Weighted clusters for the spin-1 Heisenberg model on the pendant-spin square-octagon lattice, J = (1, 1, −0.5)

Spins 1 sit on the infinite square-octagon lattice with one extra site hanging from every site. Its 2D cell has eight sites (A1 to A4, B1 to B4), and A3(0,−1) is A3 shifted by (0,−1) cells. Each cell's ten bonds form three symmetry classes:
class 1, J₁ = 1: A1–A2, A1–A4, A2–A3, A3–A4 (making squares)
class 2, J₂ = 1: A1–A3(0,−1), A2–A4(−1,0) (making dimers)
class 3, J₃ = −0.5: A1–B1, A2–B2, A3–B3, A4–B4 (to the pendant sites, making dimers)
H = Σ J Sᵢ·Sⱼ counts each bond once, with ħ = 1. Bound the ground-state energy per site, e.

Bounds are rounded outwards (lower ones down, upper ones up). Unless stated otherwise, gaps and percentages come from the printed numbers.

Let c₁, c₂, c₃ be the means of ⟨S·S⟩ over each class. Then e = 0.5 c₁ + 0.25 c₂ − 0.25 c₃. Adding angular momenta shows −c₃ ≥ −1 on a bond and 2c₁ + c₂ ≥ −4 on a three-arm star (A1, A2, A4, A3(0,−1)). Multiplying by 0.25 and 0.25 and summing gives e ≥ −1.2500.

Any state bounds e from above. These repeat a unit along the given cell vectors, perhaps with commuting or disjoint gates on top, so that interval arithmetic can evaluate them on the infinite lattice.
optimized unit | repeated by | e ≤
16 unentangled spins | (1,1) (1,−1) | −1 + 10⁻⁶
16 spins with 20 commuting gates exp(−iθSᶻSᶻ), one a bond, in local axes | (1,1) (1,−1) | −1.1154
one 10-site and six 1-site clusters | (1,1) (1,−1) | −1.0991
one 10-site and six 1-site clusters joined by four 3-site gates | (1,1) (1,−1) | −1.1338

For Anderson's cluster bound, spread one cell's total couplings, 4 for c₁, 2 for c₂ and −2 for c₃, over the matching terms in a cluster, to make an operator W. Averaged over its symmetry copies, ⟨W⟩ = 8e in the ground state, so e ≥ λ/8 for its lowest eigenvalue λ. The weights can be tuned, and other terms added with weights that cancel over equivalent places, since neither changes that average. These are five of 27 clusters tried with tuned weights, each the best trade-off of bound and simplicity in its size range, except IV, picked as a weaker contrast:
I, A1 with three of its four neighbours and one further site: A1, A3(0,−1), B3(0,−1), A2, A4
II, A1 with three of its four neighbours and two further sites: A1, A3(0,−1), A2, A4, A3, B3(0,−1)
III, A1 with its four neighbours and three further sites: A1, A3(0,−1), B1, A2, A4, A3, B3(0,−1), A1(0,1)
IV, B1 with its one neighbour and six further sites: B1, A1, A2, A4, B2, B4, A2(1,0), A4(−1,0)
V, A1 with its four neighbours and five further sites: A1, A3(0,−1), B1, A2, A4, A3, B2, B4, A2(1,0), A4(−1,0)

The table has certified lower bounds on e, with the number of free weights in brackets. The gap is from a row's best bound to the best trial state's energy, relative to that energy's magnitude, 1.1338.
cluster | sites | bonds by class | equal weights | tuned weights | added pair terms | added four-site terms | gap | seconds
I | 5 | 2+1+1 | −1.2332 | none free | none free | none free | 8.8% | <0.1
II | 6 | 4+1+1 | −1.2591 | −1.2284 (1) | −1.2261 (4) | none free | 8.1% | 0.2
III | 8 | 4+2+2 | −1.2186 | −1.2154 (3) | −1.1933 (14) | −1.1932 (24) | 5.2% | 2
IV | 8 | 2+2+3 | −1.2765 | −1.2707 (1) | −1.2704 (4) | none free | 12% | 0.8
V | 10 | 4+3+3 | −1.2027 | −1.1965 (3) | −1.1841 (24) | not run | 4.4% | 40
On V, tuned weights close 9.0% of the gap from −1.2027 and added pair terms 18%. The 6 sites of II beat the 8 of IV by 0.0443.

Number the sites of V from 1 to 10. Each row's terms share its weight evenly.
for | terms | equal weight | mean in a ground state of that W | tuned weight
c₁ | 1–4, 1–5 | 2 | −1.194 | 2.7
c₁ | 4–6, 5–6 | 2 | −1.325 | 1.3
c₂ | 1–2 | 2/3 | −1.365 | 0.8
c₂ | 4–10, 5–9 | 4/3 | −1.324 | 1.2
c₃ | 1–3 | −2/3 | 0.954 | −1.5
c₃ | 4–7, 5–8 | −4/3 | 0.955 | −0.5
Equal weights let c₁ be −1.325 on 4–6 but −1.194 on the equivalent 1–4. Tuning gives these two terms the weights 0.65 and 1.4, and both means become −1.264 in a mixture of the tuned W's lowest states. For total Sᶻ = 0, 1, 2, 3, 4, W's lowest levels are −9.5719, −9.5167, −9.4026, −9.2208, −8.9496, and no other sector goes below the least of them. With these rounded weights, interval Cholesky factorization proves W ≥ −9.5720, so e ≥ −1.1965.

That optimum still tells apart operators that the lattice makes equivalent. Added terms equalize the sets (a), (b) and (c) in turn, each the best of up to four tried, using five of the 21 further free weights.
set | added terms | mean just before its turn | weight
(a) | S·S on 1–7, 1–8 | −0.978 | 0.43
(a) | S·S on 3–4, 3–5 | −1.044 | 0.19
(a) | S·S on 6–7, 6–8 | −1.140 | −0.62
(b) | S·S on 1–9, 1–10 | 0.946 | 0.06
(b) | S·S on 2–4, 2–5 | 0.973 | 0.28
(b) | S·S on 6–9, 6–10 | 0.944 | −0.34
(c) | S·S on 2–6 | −1.057 | −0.16
(c) | S·S on 4–9, 5–10 | −1.006 | 0.16
The six earlier weights are now 2.99, 1.01, 0.9, 1.1, −0.34, −1.66. With this rounding, W ≥ −9.4930, so e ≥ −1.1867, a gain of 0.0098. With unrounded weights, the three steps bring 67%, 29% and 4% of the gain. The table's −1.1841 comes from a separate certificate, with all 24 free weights tuned to seven decimals.

The best lower bound is the table's entry for V with added pair terms, whose certificate isn't printed. So −1.1841 ≤ e ≤ −1.1338, which is 0.1338 to 0.1841 below the unentangled state's −1. Quantum Monte Carlo on 800 sites at temperature 1/20 gives an uncertified −1.1386 ± 0.0003, 90% of the way from the lower bound to the upper.
uncertified mean | optimum of cluster V | best trial state | difference × coefficient in e
c₁ | −1.2639 | −1.2194 | 0.0223
c₂ | −1.2631 | −1.1840 | 0.0198
c₃ | 0.9454 | 0.9124 | 0.0083
The last column adds up to 0.0504, which differs from cluster V's gap of 0.0503 owing to rounding.

Retuning cluster III, without added terms, at other values of J₃ gives these bounds, beside its uncertified means:
J₃ | e ≥ | c₁ | c₂ | c₃
−1.1 | −1.5061 | −1.29 | −1.28 | 0.98
−0.9 | −1.4084 | −1.29 | −1.29 | 0.97
−0.7 | −1.3114 | −1.30 | −1.30 | 0.97
−0.3 | −1.1210 | −1.30 | −1.33 | 0.93
−0.1 | −1.0294 | −1.29 | −1.35 | 0.89
0.3 | −1.1272 | −1.26 | −1.31 | −1.14
Used as a trial state at another J₃, the original ground state has energy e + (0.5 c₃)(J₃ + 0.5), which can't be below that row's bound. Since e ≤ −1.1338, J₃ = −0.1 gives c₃ ≥ (−1.0294 + 1.1338)/0.2 ≥ 0.522.